Shooting with a truncated series for a quadratic-plus-quartic potential on the line

(a) A particle on the line has H = −d²/dx² + V with V = x⁴/2 + 9x² (ħ²/2m = 1). E₀ is its lowest energy among odd states. Enclose E₀ with a few terms of a Taylor series.
(b) As in (a), with V = 9x⁴ + 9x².

(a) Writing ψ = xf(|x|) makes f a radial function in 3 dimensions, with ∇²f = f″ + 2f′/x and weight x². Below, x stands for |x|.

Solve (H − E)Pφ = 0 by a series P = Σcₙxⁿ with c₀ = 1, and cut it off, leaving (H − E)Pφ = Rφ. If P > 0 and R ≥ 0, Barta's inequality gives E₀ ≥ E. If R ≤ 0 up to a first zero of P, then Pφ cut off there is a trial state, and E₀ ≤ E.

With E = 91/10 and φ = e^(−5x²/4), n(n + 1)cₙ = (5n − 58/5)cₙ₋₂ + (11/4)cₙ₋₄ + (1/2)cₙ₋₆. So c₂ = (−8/5)/6 = −4/15 and c₄ = (−56/25 + 11/4)/20 = 51/2000. Stopping there,
  P = 51x⁴/2000 − 4x²/15 + 1 = (4/225)(x² − 15/2)² + 139x⁴/18000 > 0
  R = 51x⁸/4000 − 1517x⁶/24000 + 1769x⁴/7500 = (51/4000)x⁴(x² − 4)² + 931x⁶/24000 + 239x⁴/7500 ≥ 0
so E₀ ≥ 91/10 = 9.1.

With E = 37/4 and φ = e^(−3x²/2), n(n + 1)cₙ = (6n − 49/4)cₙ₋₂ + (1/2)cₙ₋₆. So c₂ = (−1/4)/6 = −1/24 and c₄ = (−47/96)/20 = −47/1920. Stopping there,
  P(3) = 1 − 3/8 − 1269/640 < 0
  −R = 47x⁸/3840 + x⁶/48 + 125x⁴/1536 ≥ 0 up to x = 3
so E₀ ≤ 37/4 = 9.25.

So 9.100 ≤ E₀ ≤ 9.250, a gap of 1.6% of the height above the bottom of the well. Numerically (uncertified) E₀ ≈ 9.1987. On the same scale the lower bound misses it by 1.1%, and the upper by 0.56%.

(b) With E = 11 and φ = e^(−3x²/2), n(n + 1)cₙ = (6n − 14)cₙ₋₂ + 9cₙ₋₆. So c₂ = (−2)/6 = −1/3, c₄ = (−10/3)/20 = −1/6 and c₆ = (−11/3 + 9)/42 = 8/63. Stopping there,
  P = 8x⁶/63 − x⁴/6 − x²/3 + 1 = (x² − 2)²(8x²/63 + 1/4) + 23x⁴/252 + 10x²/63 > 0
  R = 8x¹⁰/7 − 3x⁸/2 + 83x⁶/63 = (8/7)x⁶(x² − 21/32)² + 6655x⁶/8064 ≥ 0
so E₀ ≥ 11.

With E = 23/2 and φ = e^(−11x²/4), n(n + 1)cₙ = (11n − 17)cₙ₋₂ − (85/4)cₙ₋₄ + 9cₙ₋₆. So c₂ = 5/6, c₄ = (45/2 − 85/4)/20 = 1/16 and c₆ = (49/16 − 425/24 + 9)/42 = −271/2016. Stopping there,
  P(2) = 1 + 10/3 + 1 − 542/63 < 0
  −R = 271x¹⁰/224 − 27571x⁸/8064 + 13597x⁶/4032 = (271/224)x⁶(x² − 3/2)² + 1697x⁸/8064 + 749x⁶/1152 ≥ 0 up to x = 2
so E₀ ≤ 23/2 = 11.5.

So 11.00 ≤ E₀ ≤ 11.50, a gap of 4.4% of the height above the bottom of the well. Numerically (uncertified) E₀ ≈ 11.373. On the same scale the lower bound misses it by 3.3%, and the upper by 1.1%.